70 electrons in a three-dimensional parabolic dot

N = 70 electrons have H = Σ½(pᵢ² + rᵢ²) + ΣV(rᵢⱼ) on ℝ³, in oscillator units, with V = 2/r for each of 2415 pair distances r. This is Hooke's atom with ω = 1/4 in atomic units. E is the ground-state energy.

Bounds are rounded outwards (lower ones down, upper ones up), and the constants in the tangent and Onsager bounds in the safe direction. Gaps come from the printed numbers.

Filling shells gives 2 × 1.5 + 6 × 2.5 + 12 × 3.5 + 20 × 4.5 + 30 × 5.5 = 315 for V = 0, of which 313.5 is internal. Keeping fractions x of the internal kinetic energy and y of the trap leaves 313.5√(xy).

Tangent: convexity in r² gives 1/r ≥ 3/(2 × 5.4) − r²/(2 × 5.4³). Over 2415 pairs that uses 70 × 2/5.4³ ≤ 0.889093 of the trap, so E ≥ 1.5 + 313.5√0.110907 + 7245/5.4, at least 1447.57.

Pairs: give them 0.4 of the kinetic energy and 0.94 of the trap, as 0.8p²/70 + 0.94r²/140 + 2/r each. Its levels are certified to be at least 0.5812 if even and 0.5820 if odd, and the Young diagram [2³⁵] allows the most even pairs, (2415 − 1155)/2 = 630. So E ≥ 1.5 + 313.5√(0.6 × 0.06) + 630 × 0.5812 + 1785 × 0.5820 ≥ 1466.00. Giving them everything, as Hall and Post do, yields 1460.76.

Onsager: centre a countercharge 70 on the centre of mass, ρ = 0, filling a ball of radius 5.35. Its potential is at least 105(1 − ρ²/85.8675)/5.35, and its self-energy is 2940/5.35. Spreading each electron in a ball of radius 5.35/∛70 costs at most 0.9∛70/5.35. As field energy is positive, ΣV + 0.91426 × ½Σρᵢ² ≥ 2 × (824.299 − 48.532) up to rounding, so E ≥ 1.5 + 313.5√0.08574 + 1551.534, at least 1644.83.

From above, take the closed-shell determinant at internal frequency Ω. By relative quanta q, with 1/r in units of √(Ω/2π):
q | pairs | ⟨1/r⟩ | product
0 | 13895/128 | 2 | 217.109
1 | 9135/16 | 4/3 | 761.250
2 | 7455/32 | 7/6 | 271.797
3 | 1365/2 | 1 | 682.500
4 | 12285/64 | 11/12 | 175.957
5 | 6615/16 | 5/6 | 344.531
6 | 2695/32 | 25/32 | 65.796
7 | 945/8 | 35/48 | 86.133
8 | 1575/128 | 133/192 | 8.524
The sum is 2613.597, so the energy is 1.5 + 156.75(Ω + 1/Ω) + 2085.349√Ω, and Ω = 0.27 gives E ≤ 1707.96.

Relative to the shift 1707.96 − 315, the gaps are 19% for the tangent, 17% for pairs and 4.5% for Onsager, so 1644.83 ≤ E ≤ 1707.96.

For other N:
N | free | tangent point | tangent bound | radius | Onsager | Ω | upper
35 | 127.5 | 4.35 | 460.57 | 4.3 | 509.93 | 0.34 | 538.26
69 | 309.5 | 5.35 | 1413.82 | 5.3 | 1605.57 | 0.27 | 1667.70
71 | 321.5 | 5.4 | 1482.33 | 5.35 | 1684.89 | 0.27 | 1749.21
140 | 798 | 6.7 | 4567.49 | 6.65 | 5284.27 | 0.22 | 5430.55